Anticommutation bounds for the Kitaev–Γ model on a 9-site fragment of the honeycomb lattice

With Pauli matrices X, Y, Z on 9 sites, H is the sum of
3XᵢXⱼ + YᵢZⱼ + ZᵢYⱼ on i–j = 2–3, 4–7, 5–6
3YᵢYⱼ + XᵢZⱼ + ZᵢXⱼ on i–j = 2–4, 5–8, 7–9
3ZᵢZⱼ + XᵢYⱼ + YᵢXⱼ on i–j = 1–2, 3–5, 7–8
Bound its lowest eigenvalue E₀.

Bounds, including those on the stars' eigenvalues, are rounded outwards (lower ones down, upper ones up). Percentages come from the printed bounds.

The 27 terms alone give E₀ ≥ −9×3 − 18×1 = −45. If strings P anticommute in pairs, (Σ cP)² = Σ c². Split H into such groups, and add up their minima:
  3X₂X₃ + 3Y₂Y₄ + 3Z₁Z₂ ≥ −√27
  Y₂Z₃ + Z₂X₄ + Y₁X₂ ≥ −√3
  Z₂Y₃ + X₂Z₄ + X₁Y₂ ≥ −√3
  3X₄X₇ + 3Y₇Y₉ + 3Z₇Z₈ ≥ −√27
  Y₄Z₇ + X₇Z₉ + Y₇X₈ ≥ −√3
  Z₄Y₇ + Z₇X₉ + X₇Y₈ ≥ −√3
  3X₅X₆ + 3Y₅Y₈ + 3Z₃Z₅ ≥ −√27
  Y₅Z₆ + Z₅X₈ + Y₃X₅ ≥ −√3
  Z₅Y₆ + X₅Z₈ + X₃Y₅ ≥ −√3
So E₀ ≥ −3×√27 − 6×√3 ≥ −25.981.

Or split H into stars, each with half of each of one site's bonds. Their lowest eigenvalues are at least −1.501 for {1,6,9}, −3.062 for {2,5,7} and −2.373 for {3,4,8}, so E₀ ≥ −20.808.

From above, take a stabilizer state with X₂X₃ = X₄X₇ = Y₅Z₆ = Y₅Y₈ = X₇Z₉ = Y₁X₂ = X₃Y₅ = X₇Y₈ = −1. The other 19 terms average 0, as each anticommutes with one of these (Y₂Z₃ with Y₁X₂, Z₂Y₃ with Y₁X₂, Y₄Z₇ with X₇Z₉, Z₄Y₇ with X₇Z₉, X₅X₆ with Y₅Y₈, Z₅Y₆ with Y₅Y₈, Y₂Y₄ with X₂X₃, X₂Z₄ with X₄X₇, …). So E₀ ≤ −3×3 − 5×1 = −14.

Diagonalization certifies −17.61148 ≤ E₀ ≤ −17.61147. Relative to that upper bound, the groups are 48% off, the stars 18% and the stabilizer state 21%. A moment bound minimizes ⟨H⟩ requiring only ⟨O†O⟩ ≥ 0, for O in the span of 1 and:
  the 27 single Paulis (324 moments after symmetry): E₀ ≥ −43.929, 149% off
  the 27 terms, knowing only which anticommute (Lovász): E₀ ≥ −25.981, 48% off
  the terms, with their true products (279 moments): E₀ ≥ −18.790, 6.7% off
  + all strings on a site or bond (2268 moments, 3 s): E₀ ≥ −18.399, 4.5% off

Uncertified means of each type of term:
term | Lovász | last relaxation | a ground state
XX | −0.577 | −0.573 | −0.561
YZ | −0.577 | −0.262 | −0.145
ZY | −0.577 | −0.073 | −0.183
YY | −0.577 | −0.552 | −0.468
XZ | −0.577 | −0.186 | −0.223
ZX | −0.577 | −0.186 | −0.223
ZZ | −0.577 | −0.573 | −0.561
XY | −0.577 | −0.262 | −0.145
YX | −0.577 | −0.073 | −0.183